Raising a lower bound a few operators at a time: 4 electrons in 4 orbitals of triplet triazene with its N1–N2 bond stretched to 1.60 Å

Triplet triazene (H₃N₃, SMILES NN=N, with its heavy atoms numbered from the left), with its N1–N2 bond stretched from 1.37 to 1.60 Å. Bond lengths in Å: N2–N3 1.26. We keep 4 electrons in 4 localized ROHF/6-31G orbitals of the triplet, and freeze the other 20. Filled in the mean field: 1 = σ(N1–N2). Half filled: 2 = π*(N2–N3), 3 = π*′(N2–N3). Empty: 4 = σ*(N1–N2).

Let a_p and b_p remove an up and a down electron from orbital p, and E_pq = a_p†a_q + b_p†b_q. Then H = Σ h_pq E_pq + ½ Σ (pq|rs) (E_pq E_rs − δ_qr E_ps) is defined by these rounded integrals, with h_pq = h_qp and (pq|rs) = (qp|rs) = (rs|pq). Any others are set to zero. That can drop small repulsion integrals, apart from their mean field, which we add to h. With that and the rounding, this H is only a model of the active space. Energies are in millihartree.
h11 = −2111, h22 = −1492, h33 = −1712, h44 = −1458, h12 = 13, h13 = 16, h14 = 226, h23 = 56, h24 = −44, h34 = 5
(11|11) = 586, (11|22) = 371, (11|33) = 471, (11|44) = 590, (22|22) = 518, (22|33) = 408, (22|44) = 373, (33|33) = 577, (33|44) = 487, (44|44) = 634
(12|12) = 53, (13|13) = 26, (14|14) = 167, (23|23) = 24, (24|24) = 55, (34|34) = 29
(11|12) = 55, (11|13) = 10, (11|14) = −46, (11|23) = −18, (11|24) = 46, (11|34) = 12, (22|12) = −64, (22|13) = −13, (22|14) = −36, (22|23) = 12, (22|24) = −62, (22|34) = −21, (33|12) = −4, (33|13) = −13, (33|14) = −129, (33|23) = −32, (33|24) = −16, (33|34) = −12, (44|12) = 63, (44|13) = 16, (44|14) = −34, (44|23) = −21, (44|24) = 59, (44|34) = 13
(12|13) = 9, (12|14) = 30, (12|23) = −9, (12|24) = 44, (12|34) = 19, (13|14) = 16, (13|23) = −5, (13|24) = 17, (13|34) = −16, (14|23) = 25, (14|24) = 46, (14|34) = 19, (23|24) = −7, (23|34) = 2, (24|34) = 12

E₀ is the lowest energy of this finite-basis H for 4 electrons with total spin 1. ⟨H⟩ is linear in the moments γ_pq = ⟨E_pq⟩ and Γ(pq|rs) = ⟨E_pq E_rs⟩ − δ_qr γ_ps, the spin-free one- and two-electron reduced density matrices (RDMs). As H is real, we can take the state to be real, with γ_pq = γ_qp and Γ(pq|rs) = Γ(rs|pq) = Γ(qp|sr). Minimizing ⟨H⟩ over all values of the moments that meet a chosen set of necessary conditions is a semidefinite program, and gives a lower bound (the variational 2-RDM method, or bootstrap).

Our operators are the excitations E_pq, the triplet excitations M_pq = √6 b_p†a_q, the singlet pairs S_pq = b_q a_p + b_p a_q, the triplet pairs T_pq = √6 a_q a_p, the hole pairs S† and T†, and c_p = √2 a_p and c†. The square roots only clear fractions. Averaging a state over all directions of its spin leaves γ and Γ unchanged, so we always do so, for trial states too. Then γ and Γ determine the averages of our operators' products. Normal ordering gives
⟨E_pq†E_rs⟩ = δ_pr γ_qs + Γ(qp|rs)
⟨M_pq†M_rs⟩ = 3δ_pr γ_qs − Γ(qp|rs) − 2Γ(qs|rp)
⟨S_pq†S_rs⟩ = Γ(pr|qs) + Γ(ps|qr)
For holes, add 2δ_pq w_rs + 2δ_rs w_pq − δ_ps w_rq − δ_rq w_ps to each Γ(pq|rs), where w = δ − γ.

The N-representability conditions that we impose are:
- Sum rules, two for the number of electrons and one for the total spin: Σ γ_pp = 4, Σ_r Γ(pq|rr) = 3γ_pq and Σ Γ(pq|qp) = −4.
- Box bounds: 0 ≤ γ_pp ≤ 2, 0 ≤ Γ(pp|qq) ≤ 4, and any other γ is within ±1 and Γ within ±2.
- ⟨A†A⟩ ≥ 0 for each single operator A above.
- The square O†O has ⟨O†O⟩ ≥ 0 for every real combination O of the operators in a chosen basis, so that their moment matrix ⟨A†B⟩ is positive semidefinite. It has a block for each type of operator, and the constant 1 counts as type E. Complete blocks give the P (S, T), Q (S†, T†) and G (E, M) conditions.

This H is small enough to diagonalize, so we do that first. To make a trial state, we take the main kets of the exact lowest state, and optimize and round their amplitudes. This trial state, which we don't normalize, gives an upper bound. In its kets, pq creates the singlet pair a_p†b_q† + a_q†b_p†, pp creates a_p†b_p†, and a lone p creates a_p†.
ψ = 100|11 2 3⟩ − 13|44 2 3⟩ + 5|44 1 3⟩ + 4|12 3 4⟩ − 4|23 1 4⟩ + 3|22 1 4⟩ − 3|22 3 4⟩ − 3|33 1 4⟩ − 2|14 2 3⟩ − 2|44 1 2⟩
Its energy is U ≈ −4881.092, and its correlation energy, counted from its first ket, is 30. The orbitals hold 1.95, 1.00, 1.00 and 0.05 electrons. By the gap we mean U minus the lower bound, and by a gain or loss a rise or fall of the lower bound. We also solve with complete blocks beforehand, and use that bound and E₀ to judge our progress and decide when to stop.

We start with the operators that come nearest to annihilating ψ, those whose ⟨A†A⟩ in ψ is under 0.2 times its average over all states with this number and spin:
Block E: E12, E13, E14, E23, E24, E32, E34, E44
Block M: M11, M12, M13, M14, M24, M34, M44
Block S: all but S11, S12 and S13
Block S†: all but S24†, S34† and S44†
Block T: T14, T24, T34
Block T†: T12†, T13†, T14†
Block c: c4
Block c†: c1†
The bound is then −6387.

At each step we look for single operators or small groups that would rule out the current minimizer, and shortlist them, mainly by cheap estimates that use ψ. We try each candidate by solving again, and keep the one that raises the bound most per operator. Those that we show or work through are picked afterwards: the winner, and a sample that favours large gains and violations. Choices are made before rounding, and ties or very near ties are broken arbitrarily. Gains, losses and computed bounds follow from the rounded gaps, so a very small gain or loss shows as zero. Moments, matrix entries, weights and other diagnostics are each rounded from unrounded values, so they can disagree in the last digits, or show as zero when small. Numbers are computed in floating point unless they are called proved. Proved bounds are rounded outwards, and the windows between them come from the printed numbers, as do percentages. By the minimizer we mean the optimal moments, taken near their analytic centre if they aren't unique.

In tables, O combines the new operators, and perhaps some already in the basis, so that its square has a negative average at the minimizer.

Steps 1 to 6, showing only what we keep:
step | gap | add | O | ⟨O†O⟩ | in ψ | gain
1 | 1506 | E41 | E12 + E13 + E41 | −6.0 | 1.9 | 710
2 | 796 | M21 | M24 − 0.8 M21 | −7.7 | 1.8 | 467
3 | 329 | S34† | S13† − 0.9 S34† | −5.1 | 0.77 | 139
4 | 190.1 | S12 | S24 + 0.9 S12 | −4.6 | 0.62 | 63.5
5 | 126.6 | E21 | E24 − 0.8 E21 | −2.0 | 0.84 | 44.0
6 | 82.6 | S44† | S11† + 0.3 S44† | −0.37 | 0.12 | 23.0

The dual solution is a certificate: it writes ⟨H⟩ as the bound plus nonnegative terms, such as weighted squares. A term's slack is its value in ψ, so the slacks add up to the gap and show where the bound, or ψ, falls short. In a tight certificate, an operator's square can therefore have a large weight only if the operator nearly annihilates ψ. A certificate's split into squares isn't unique, so squares that we quote in different places can come from different splits. If a square averages to −v at the minimizer, forcing it up to zero should raise the bound by about kv²/2, where k is its stiffness. A new operator often gains more than that, since it allows other squares too. One extra solve gives the stiffness of every square: 1/k = gᵀ(∇²Φ)⁻¹g, where g is the gradient of that average with respect to the independent moments, and Φ = −μ Σ log det is the interior-point solver's barrier, summed over the blocks and scalar inequalities, at the central path's point with μ = gap/200.

Step 7. The gap is 59.6. We try 25 candidates, and show 8.
Terms with most slack, taking at most one from each block: the square of E14 − 0.61 E24 + 0.54 E34 + 0.45 E21 + … with weight 58 has 16; the square of M24 + 0.29 M34 + 0.28 M11 − 0.24 M21 + … with weight 70 has 13.
(a) The minimizer has Γ(14|22) = −0.71 (0.00 in ψ; coefficient −72 in ⟨H⟩, counting every term with this moment), Γ(14|33) = 0.50 (0.00 in ψ; coefficient −258 in ⟨H⟩), γ22 = 1.00, γ33 = 1.00, γ44 = 0.14, Γ(14|41) = −0.01, Γ(22|22) = 0.01, Γ(22|33) = 0.96 and Γ(33|33) = 0.00. For O = E14 + 0.8 E22 − 0.7 E33,
⟨O†O⟩ = [γ44 + Γ(14|41)] + 0.64[γ22 + Γ(22|22)] + 0.49[γ33 + Γ(33|33)] + 1.6Γ(14|22) − 1.4Γ(14|33) − 1.12Γ(22|33) = 0.13 + 0.65 + 0.49 − 1.14 − 0.70 − 1.08 = −1.65, against 0.05 in ψ.
Adding E22 and E33 would give the enlarged matrix the lowest eigenvalue −1.1, whose eigenvector's square has stiffness 49, which suggests a gain of 30. They gain 27.4, and separately they gain 17.8 and 17.6.
(b) The minimizer has γ11 = 1.87 and Γ(14|14) = −0.44. For O = E14 + 0.6 E22 + 0.4 E41,
⟨O†O⟩ = [γ44 + Γ(14|41)] + 0.36[γ22 + Γ(22|22)] + 0.16[γ11 + Γ(14|41)] + 1.68Γ(14|22) + 0.8Γ(14|14) = 0.13 + 0.36 + 0.30 − 1.19 − 0.35 = −0.75, against 0.51 in ψ.
Adding E22 would give eigenvalue −0.52 and stiffness 88, so we expect 12. It gains 17.8.
Gains from other candidates: E11 → 2.8; E43 → 4.6; M22 → 1.1; M31 → 3.9; S11 → 16.6; T34† → 4.1.
We keep E22, which counts the electrons in π*(N2–N3).

Step 8. The gap is 41.8. We try 27 candidates, and show 8.
Terms with most slack: the square of E14 + 0.44 E34 + 0.24 E41 + 0.21 E21 + … with weight 130 has 10; the square of M24 + 0.36 M34 − 0.21 M21 + 0.2 M44 + … with weight 55 has 8; the square of S11† + 0.9 S14† + 0.82 S13† + 0.42 S12† + … with weight 46 has 6.
The minimizer has γ14 = 0.09 (0.00 in ψ; coefficient 452 in ⟨H⟩), Γ(14|22) = −0.07 (0.00 in ψ; coefficient −72 in ⟨H⟩), Γ(14|14) = −0.38 (−0.25 in ψ; coefficient 167 in ⟨H⟩), γ11 = 1.90, γ22 = 1.00, γ44 = 0.10, Γ(14|41) = 0.00 and Γ(22|22) = 0.01. For O = E14 + 0.8 E22 + 0.3 E41 − 0.8,
⟨O†O⟩ = [γ44 + Γ(14|41)] + 0.64[γ22 + Γ(22|22)] + 0.09[γ11 + Γ(14|41)] + 0.64 + 2.08Γ(14|22) + 0.6Γ(14|14) − 2.08γ14 − 1.28γ22 = 1.56 (diagonal) − 1.84 (cross terms) = −0.28, against 0.063 in ψ.
Adding the constant would give eigenvalue −0.13 and stiffness 1300, so we expect 11. It gains 12.3.
Other candidates:
add | lowest eigenvector of the enlarged matrix | eigenvalue −v | eigenvector's square in ψ | k | kv²/2 | gain
E11 | 0.7 E14 + 0.6 E22 − 0.3 E11 − 0.3 E44 + … | −0.16 | 0.020 | 780 | 10 | 13.8
E33 | 0.7 E14 − 0.5 E33 + 0.4 E22 + 0.2 E41 + … | −0.24 | 0.036 | 230 | 6.6 | 9.6
M22, M33, M41 | 0.8 M14 + 0.3 M34 + 0.2 M24 + 0.2 M13 + … | −0.18 | 0.14 | 220 | 3.6 | 6.5
M41 | 0.7 M14 + 0.4 M24 + 0.4 M34 − 0.2 M41 + … | −0.10 | 0.15 | 260 | 1.3 | 2.3
S11 | 0.9 S44 + 0.3 S34 + 0.2 S24 + 0.2 S11 + … | −0.15 | 0.031 | 610 | 6.9 | 9.5
S24† | 0.6 S12† + 0.5 S11† + 0.4 S13† + 0.4 S24† + … | −0.16 | 0.094 | 410 | 5.2 | 11.0
T12, T23 | 0.9 T14 + 0.4 T34 + 0.2 T24 + 0.05 T23 + … | −0.0068 | 0.029 | 940 | <0.1 | 0.1
We keep E11, which counts the electrons in σ(N1–N2). The sum E11 + E44 counts the electrons in σ(N1–N2) and σ*(N1–N2) together, and that number fluctuates much less than its parts: its variance is 0.0037 in ψ, against 0.080 for E11 alone. The new certificate has E11 in the square of E22 + 0.88 E14 − 0.87 E24 − 0.51 E11 − 0.5 E44 + …, with weight 66, and its cross terms with E11 supply 58 of the coefficient 92 of Γ(11|24) in ⟨H⟩.

Step 9. The gap is 28.01. We try 25 candidates, and show 7.
Slack in each block or other part of the certificate, leaving out any that rounds to zero: E 10.9, M 2.6, S 4.6, S† 9.6, T 0.3.
Terms with most slack: the square of E14 + 0.87 E24 + 0.65 E34 + 0.42 E12 + … with weight 76 has 8; the square of S12† + 0.84 S11† − 0.83 S13† + 0.38 S14† + … with weight 41 has 5.
(a) The minimizer has Γ(12|24) = −0.28 (−0.11 in ψ; coefficient 88 in ⟨H⟩) and Γ(12|34) = −0.16 (−0.03 in ψ; coefficient 38 in ⟨H⟩). For A = S12†, B = S13† and C = S24†,
⟨A†A⟩ = 2 − γ11 − γ22 + Γ(11|22) + Γ(12|21) = 0.02
⟨A†B⟩ = −γ23 + Γ(11|23) + Γ(12|31) = −0.02, ⟨B†B⟩ = 2 − γ11 − γ33 + Γ(11|33) + Γ(13|31) = 0.04
⟨A†C⟩ = −γ14 + Γ(12|24) + Γ(14|22) = −0.29, ⟨B†C⟩ = Γ(12|34) + Γ(14|32) = −0.16, ⟨C†C⟩ = 2 − γ22 − γ44 + Γ(22|44) + Γ(24|42) = 1.00
So O = A + 0.6B + 0.3C has ⟨O†O⟩ = −0.13, against 0.051 in ψ.
Adding S24† would give eigenvalue −0.10 and stiffness 1100, so we expect 5.5. It gains 8.42.
(b) The minimizer has Γ(14|14) = −0.35 (−0.25 in ψ; coefficient 167 in ⟨H⟩) and Γ(12|24) = −0.28 (−0.11 in ψ; coefficient 88 in ⟨H⟩). For A = S44, B = S24, C = S12 and D = S11,
⟨A†A⟩ = 2Γ(44|44) = 0.104
⟨A†B⟩ = 2Γ(24|44) = 0.003, ⟨B†B⟩ = Γ(22|44) + Γ(24|42) = 0.08
⟨A†C⟩ = 2Γ(14|24) = −0.10, ⟨B†C⟩ = Γ(12|24) + Γ(14|22) = −0.26, ⟨C†C⟩ = Γ(11|22) + Γ(12|21) = 0.94
⟨A†D⟩ = 2Γ(14|14) = −0.70, ⟨B†D⟩ = 2Γ(12|14) = −0.09, ⟨C†D⟩ = 2Γ(11|12) = −0.01, ⟨D†D⟩ = 2Γ(11|11) = 3.83
So O = A + 0.6B + 0.3C + 0.2D has ⟨O†O⟩ = −0.082, against 0.039 in ψ.
Adding S11 would give eigenvalue −0.072 and stiffness 1600, so we expect 4.1. It gains 4.77.
Gains from other candidates: E33 → 1.17; E42 → 5.40; M22, M33 and M41 → 8.34; M22 and M41 → 5.22; T12 → 0.20.
We keep S24†, which puts a singlet pair into π*(N2–N3) and σ*(N1–N2). To see why S12† and S24† go together, note that S12†|12 3 4⟩ = −2 S24†|11 2 3⟩ and S12†|23 1 4⟩ = S24†|11 2 3⟩. In ψ, |12 3 4⟩, |23 1 4⟩ and |11 2 3⟩ have amplitudes 4, −4 and 100, so they cancel in S12† + 0.12 S24†. Its square averages to 0.017 in ψ, against 0.029 for S12† alone. The new certificate has S24† in the square of S12† + 0.64 S11† + 0.53 S13† + 0.22 S24† + …, with weight 94, and its cross terms with S24† supply 41 of the coefficient 88 of Γ(12|24) in ⟨H⟩.

Step 10. The gap is 19.59. We try 21 candidates, and show 7.
Terms with most slack: the square of S13† − 0.37 S12† − 0.25 S34† − 0.21 S11† + … with weight 75 has 5; the square of E14 + 0.87 E24 + 0.55 E34 + 0.4 E44 + … with weight 60 has 2.4; the square of S14 + 0.76 S24 + 0.56 S44 + 0.5 S22 + … with weight 48 has 2.1.
The off-diagonal moments that lower the minimizer's energy most, relative to ψ, are Γ(14|14) = −0.34 (−0.25 in ψ; coefficient 167 in ⟨H⟩), γ14 = −0.017 (0.000 in ψ; coefficient 452 in ⟨H⟩), Γ(12|24) = −0.18 (−0.11 in ψ; coefficient 88 in ⟨H⟩) and γ24 = 0.06 (0.01 in ψ; coefficient −88 in ⟨H⟩).
The minimizer has Γ(14|14) = −0.34 (−0.25 in ψ; coefficient 167 in ⟨H⟩) and Γ(13|34) = 0.15 (0.02 in ψ; coefficient −32 in ⟨H⟩). For A = M14, B = M41, C = M22 and D = M33,
⟨A†A⟩ = 3γ44 − 2Γ(11|44) − Γ(14|41) = 0.190
⟨A†B⟩ = −3Γ(14|14) = 1.01, ⟨B†B⟩ = 3γ11 − 2Γ(11|44) − Γ(14|41) = 5.76
⟨A†C⟩ = −2Γ(12|24) − Γ(14|22) = 0.38, ⟨B†C⟩ = −2Γ(12|24) − Γ(14|22) = 0.38, ⟨C†C⟩ = 3γ22 − 3Γ(22|22) = 2.98
⟨A†D⟩ = −2Γ(13|34) − Γ(14|33) = −0.31, ⟨B†D⟩ = −2Γ(13|34) − Γ(14|33) = −0.31, ⟨C†D⟩ = −Γ(22|33) − 2Γ(23|32) = 0.99, ⟨D†D⟩ = 3γ33 − 3Γ(33|33) = 3.00
So O = A − 0.2B − 0.15C + 0.1D has ⟨O†O⟩ = −0.057, against 0.069 in ψ.
Adding M22, M33 and M41 would give eigenvalue −0.084 and stiffness 760, so we expect 2.7. They gain 3.91, and separately they gain 0.01, 0.08 and 0.10.
Other candidates:
add | eigenvector | −v | in ψ | k | kv²/2 | gain
1 | 0.7 E14 + 0.3 E44 + 0.2 E11 − 0.6 + … | −0.0074 | 0.0048 | 39000 | 1.1 | 1.23
E33 | 0.7 E14 − 0.6 E33 + 0.3 E44 + 0.3 E11 + … | −0.030 | 0.0060 | 1900 | 0.86 | 1.23
M22, M32, M41 | 0.9 M14 − 0.3 M44 + 0.2 M24 − 0.2 M41 + … | −0.058 | 0.046 | 760 | 1.3 | 2.01
M33, M41 | 0.9 M14 − 0.3 M44 − 0.2 M12 − 0.2 M41 + … | −0.034 | 0.055 | 850 | 0.49 | 0.74
S11 | 0.9 S44 + 0.3 S14 + 0.2 S34 + 0.2 S11 + … | −0.062 | 0.011 | 1300 | 2.5 | 3.71
S13 | 0.7 S34 − 0.5 S24 − 0.3 S23 − 0.2 S13 + … | −0.043 | 0.043 | 1100 | 1.0 | 1.45
We keep S11, which takes a singlet pair from σ(N1–N2). Note that S44|44 2 3⟩ = S11|11 2 3⟩. These kets have amplitudes −13 and 100 in ψ, so they cancel in S44 + 0.13 S11. Its square averages to 0.011 in ψ, against 0.077 for S44 alone. The new certificate has S11 in the square of S44 + 0.55 S24 + 0.53 S14 + 0.17 S11 + …, with weight 68, and its cross terms with S11 supply 46 of the coefficient 167 of Γ(14|14) in ⟨H⟩.

Step 11. The gap is 15.88. We try 21 candidates, and show 6.
(a) The minimizer has Γ(13|34) = 0.16 (0.02 in ψ; coefficient −32 in ⟨H⟩) and Γ(34|43) = −0.054 (−0.029 in ψ; coefficient 29 in ⟨H⟩). For A = S34, B = S24 and C = S13,
⟨A†A⟩ = Γ(33|44) + Γ(34|43) = 0.010
⟨A†B⟩ = Γ(23|44) + Γ(24|43) = 0.016, ⟨B†B⟩ = Γ(22|44) + Γ(24|42) = 0.03
⟨A†C⟩ = Γ(13|34) + Γ(14|33) = 0.17, ⟨B†C⟩ = Γ(12|34) + Γ(14|32) = −0.09, ⟨C†C⟩ = Γ(11|33) + Γ(13|31) = 0.98
So O = A − 0.5B − 0.2C has ⟨O†O⟩ = −0.045, against 0.049 in ψ.
Adding S13 would give eigenvalue −0.050 and stiffness 1200, so we expect 1.5. It gains 2.51.
(b) The minimizer has Γ(13|34) = 0.157 (0.02 in ψ; coefficient −32 in ⟨H⟩), Γ(34|43) = −0.054 (−0.029 in ψ; coefficient 29 in ⟨H⟩), γ11 = 1.94, γ14 = 0.012, γ44 = 0.064, Γ(13|24) = −0.09, Γ(13|31) = −0.96, Γ(24|42) = −0.03 and Γ(24|43) = 0.016. For O = E34 − 0.5 E24 − 0.2 E31,
⟨O†O⟩ = [γ44 + Γ(34|43)] + 0.25[γ44 + Γ(24|42)] + 0.04[γ11 + Γ(13|31)] − Γ(24|43) − 0.4[γ14 + Γ(13|34)] + 0.2Γ(13|24) = 0.010 + 0.009 + 0.039 − 0.016 − 0.068 − 0.018 = −0.044, against 0.049 in ψ.
Adding E31 would give eigenvalue −0.037 and stiffness 1600, so we expect 1.1. It gains 1.50.
Gains from other candidates: E42 → 0.10; M22, M33 and M41 → 3.66; M22 and M41 → 0.68; M42 → 0.27.
We keep S13, which takes a singlet pair from σ(N1–N2) and π*′(N2–N3).

Step 12. The gap is 13.37. We try 21 candidates, and show 6.
Slack by part: E 3.2, M 1.5, S 4.1, S† 4.4, T† 0.2.
Terms with most slack: the square of E32 − 0.72 E24 − 0.71 E22 + 0.38 E44 + … with weight 47 has 2.6; the square of S34 − 0.19 S14 + 0.14 S22 + 0.13 S44 + … with weight 87 has 2.4; the square of S13† − 0.21 S11† + 0.19 S14† + 0.11 S22† + … with weight 87 has 2.2.
Off the diagonal, the energy is lowered most by Γ(14|14) = −0.33 (−0.25 in ψ; coefficient 167 in ⟨H⟩), Γ(12|24) = −0.20 (−0.11 in ψ; coefficient 88 in ⟨H⟩) and γ24 = 0.06 (0.01 in ψ; coefficient −88 in ⟨H⟩).
add | eigenvector | −v | in ψ | k | kv²/2 | gain
M22, M32, M41 | 0.9 M14 − 0.2 M44 − 0.2 M41 − 0.1 M11 + … | −0.038 | 0.031 | 2900 | 2.1 | 2.15
M22, M33, M41 | 0.9 M14 − 0.2 M44 − 0.1 M41 − 0.1 M11 + … | −0.054 | 0.033 | 2900 | 4.2 | 3.87
M22, M41 | 0.9 M14 − 0.2 M44 − 0.2 M41 − 0.1 M11 + … | −0.030 | 0.030 | 3200 | 1.4 | 1.62
M33 | 0.6 M44 + 0.6 M11 + 0.4 M24 − 0.04 M33 + … | −0.0034 | 0.035 | 4100 | 0.02 | 0.17
M33, M41 | 0.7 M14 − 0.4 M44 − 0.3 M11 − 0.3 M24 + … | −0.018 | 0.042 | 4400 | 0.71 | 1.19
M41 | 0.7 M14 − 0.5 M44 − 0.4 M11 − 0.1 M41 + … | −0.0086 | 0.035 | 4900 | 0.18 | 0.48
We keep M22, M33 and M41. Note that M14|44 2 3⟩ = −M41|11 2 3⟩. These kets have amplitudes −13 and 100 in ψ, so they cancel in M14 − 0.13 M41. Its square averages to 0.032 in ψ, against 0.13 for M14 alone. The new certificate has M41 in the square of M14 − 0.4 M44 − 0.27 M11 − 0.14 M41 + …, with weight 86, and its cross terms with M41 supply 70 of the coefficient 167 of Γ(14|14) in ⟨H⟩.

Step 13. The gap is 9.50. We try 15 candidates, and show 7.
Terms with most slack: the square of M14 − 0.46 M44 − 0.26 M11 − 0.13 M41 + … with weight 84 has 2.4; the square of S12† + 0.64 S11† + 0.32 S14† − 0.21 S13† + … with weight 54 has 1.5.
Off the diagonal, the energy is lowered most by Γ(14|14) = −0.286 (−0.252 in ψ; coefficient 167 in ⟨H⟩), γ24 = 0.05 (0.01 in ψ; coefficient −88 in ⟨H⟩), Γ(12|34) = −0.11 (−0.03 in ψ; coefficient 38 in ⟨H⟩) and Γ(12|41) = −0.04 (0.00 in ψ; coefficient 60 in ⟨H⟩).
add | eigenvector | −v | in ψ | k | kv²/2 | gain
E43 | 0.8 E13 − 0.3 E12 − 0.3 E14 − 0.1 E43 + … | −0.010 | 0.016 | 6900 | 0.35 | 0.31
M23 | M14 − 0.2 M44 − 0.1 M41 − 0.1 M23 + … | −0.019 | 0.028 | 2500 | 0.45 | 0.92
M23, M32 | M14 − 0.1 M44 − 0.1 M41 − 0.1 M11 + … | −0.033 | 0.032 | 2700 | 1.5 | 2.21
M23, M32, M42 | M14 − 0.1 M41 − 0.1 M22 − 0.1 M23 + … | −0.040 | 0.025 | 2700 | 2.2 | 3.19
M31 | 0.8 M14 + 0.3 M24 + 0.2 M44 − 0.04 M31 + … | −0.0036 | 0.023 | 7300 | 0.05 | 0.15
M32 | 0.9 M14 − 0.1 M11 − 0.1 M44 − 0.09 M32 + … | −0.014 | 0.024 | 2500 | 0.25 | 0.66
M42 | 0.8 M14 + 0.4 M44 + 0.3 M24 − 0.07 M42 + … | −0.0086 | 0.017 | 3300 | 0.12 | 0.30
We keep M23 and M32. The new certificate has M23 in the square of M14 − 0.36 M44 − 0.21 M11 − 0.06 M23 + …, with weight 104, and its cross terms with M23 supply 24 of the coefficient 38 of Γ(12|34) in ⟨H⟩.

Step 14. The gap is 7.29. We try 15 candidates, and show 5.
Slack by part: E 0.6, M 3.1, S 1.7, S† 1.3, T† 0.6.
add | eigenvector | −v | in ψ | k | kv²/2 | gain
E31 | 0.7 E34 − 0.5 E32 − 0.3 E14 − 0.1 E31 + … | −0.0079 | 0.014 | 3100 | 0.10 | 0.18
E33 | 0.7 E33 + 0.4 E24 − 0.4 E11 − 0.3 E44 + … | −0.020 | 0.0057 | 2500 | 0.50 | 0.65
M42 | 0.8 M14 + 0.4 M44 + 0.3 M24 − 0.08 M42 + … | −0.015 | 0.018 | 5000 | 0.56 | 0.98
T12 | T14 + 0.2 T24 + 0.07 T34 − 0.04 T12 | −0.0045 | 0.027 | 3700 | 0.04 | 0.07
T24† | T14† + 0.08 T13† + 0.06 T12† − 0.03 T24† | −0.0022 | 0.023 | 7400 | 0.02 | 0.06
We keep M42, which moves an electron from π*(N2–N3) to σ*(N1–N2) and flips its spin.

Step 15. The gap is 6.31. We try 11 candidates, and show 8.
(a) The minimizer has γ44 = 0.059 (0.050 in ψ) and Γ(11|44) = 0.005 (0.016 in ψ). For A = E11, B = E44, C = E32 and D = 1,
⟨A†A⟩ = γ11 + Γ(11|11) = 3.8787
⟨A†B⟩ = Γ(11|44) = 0.0051, ⟨B†B⟩ = γ44 + Γ(44|44) = 0.1130
⟨A†C⟩ = Γ(11|23) = −0.0037, ⟨B†C⟩ = Γ(23|44) = −0.0063, ⟨C†C⟩ = γ22 + Γ(23|32) = 0.019
⟨A†D⟩ = γ11 = 1.9422, ⟨B†D⟩ = γ44 = 0.0593, ⟨C†D⟩ = γ23 = −0.0010, ⟨D†D⟩ = 1
So O = A + B + 0.4C − 2D has ⟨O†O⟩ = −0.0075, against 0.0056 in ψ.
Adding the constant would give eigenvalue −0.0029 and stiffness 17000, so we expect 0.07. It gains 0.62.
(b) The minimizer has Γ(33|44) = 0.060 (0.049 in ψ) and Γ(11|44) = 0.005 (0.016 in ψ). For A = E33, B = E11 and C = E44,
⟨A†A⟩ = γ33 + Γ(33|33) = 1
⟨A†B⟩ = Γ(11|33) = 1.950, ⟨B†B⟩ = γ11 + Γ(11|11) = 3.879
⟨A†C⟩ = Γ(33|44) = 0.060, ⟨B†C⟩ = Γ(11|44) = 0.005, ⟨C†C⟩ = γ44 + Γ(44|44) = 0.113
So O = A − 0.5B − 0.5C has ⟨O†O⟩ = −0.010, against 0.0034 in ψ.
Adding E33 would give eigenvalue −0.016 and stiffness 2900, so we expect 0.37. It gains 0.62.
Gains from other candidates: E31 → 0.20; E42 → 0.03; M31 → 0.27; M43 → 0.42; T12 → 0.03; T24† → 0.09.
We keep the constant.

Step 16. The gap is 5.69. We try 6 candidates.
Off the diagonal, the energy is lowered most by Γ(11|12) = −0.032 (0.000 in ψ; coefficient 110 in ⟨H⟩), γ24 = 0.044 (0.009 in ψ; coefficient −88 in ⟨H⟩) and Γ(14|14) = −0.270 (−0.252 in ψ; coefficient 167 in ⟨H⟩).
add | eigenvector | −v | in ψ | k | kv²/2 | gain
E31 | 0.6 E34 + 0.4 E13 − 0.4 E32 − 0.07 E31 + … | −0.0024 | 0.012 | 7300 | 0.02 | 0.06
E42 | 0.6 E34 + 0.5 E13 − 0.5 E23 + 0.06 E42 + … | −0.0013 | 0.013 | 7800 | 0.01 | 0.04
E43 | 0.8 E13 − 0.4 E23 + 0.2 E34 − 0.07 E43 + … | −0.0034 | 0.012 | 11000 | 0.06 | 0.11
M31 | M14 − 0.1 M41 − 0.1 M22 − 0.04 M31 + … | −0.0053 | 0.014 | 11000 | 0.15 | 0.35
M31, M43 | 0.9 M14 + 0.2 M44 − 0.1 M41 + 0.1 M24 + … | −0.011 | 0.014 | 6500 | 0.39 | 0.80
M43 | 0.9 M14 + 0.3 M44 + 0.1 M34 − 0.05 M43 + … | −0.0063 | 0.011 | 9100 | 0.18 | 0.41
We keep M43, which moves an electron from π*′(N2–N3) to σ*(N1–N2) and flips its spin.

With 19 operators added, the bound is −4886.37 and the gap is 5.28. We stop here, because little is left to gain in this way.

To judge what completing one block would gain, we can add up kv²/2 over the negative eigenvectors that it would have at the last minimizer:
block | lowest eigenvalue | Σ kv²/2 | gain
E | −0.0038 | 0.11 | 0.24
M | −0.0057 | 0.16 | 0.39
T | 0.0053 | 0 | 0.00
T† | 0.0015 | 0 | 0.00
Completing every block, which gives all of P, Q and G, would leave a gap of 4.66. Adding the T1 and T2 conditions as well, ⟨O†O + OO†⟩ ≥ 0 for every cubic O, would leave 0.540.

To see which of the first 15 choices still matter, we take each out of the final basis in turn:
operators | gain when added | loss if removed now
E41 | 710 | 0.86
M21 | 467 | 0.67
S34† | 139 | 0.77
S12 | 63.5 | 1.24
E21 | 44.0 | 0.10
S44† | 23.0 | 1.33
E22 | 17.8 | 27.7
E11 | 13.8 | 1.04
S24† | 8.42 | 1.24
S11 | 3.71 | 1.69
S13 | 2.51 | 0.31
M22, M33, M41 | 3.87 | 7.65
M23, M32 | 2.21 | 3.16
M42 | 0.98 | 1.20
1 | 0.62 | 0.61

The sum-of-squares certificate for the conditions that we chose, rounded to rational numbers and verified in exact arithmetic, proves E₀ ≥ −4886.38. These are some of its main squares:
weight | operator | slack
146 | M14 − 0.14 M41 − 0.11 M22 + 0.09 M13 + … | 1.1
122 | S14 + 0.57 S24 + 0.25 S44 + 0.23 S34 + … | 0.1
107 | E11 + E44 + 0.24 E24 − 2.2 + … | 0.2
47 | S12† − 0.44 S22† + 0.37 S11† − 0.14 S23† + … | 0.3
28 | S44 + 0.56 S22 + 0.33 S24 + 0.18 S33 + … | 0.1
20 | S11† + 0.82 S22† + 0.3 S33† + 0.24 S23† + … | 0.4
Since M14 puts an electron into the nearly full σ(N1–N2), it nearly annihilates ψ, and its square averages to only 0.13 there.

With the trial state, we have proved −4886.38 ≤ E₀ ≤ −4881.09, a window of 5.29, or 18% of ψ's correlation energy. Our earlier diagonalization gave E₀ ≈ −4881.63, so the lower bound is off by 4.75 and the upper by 0.54.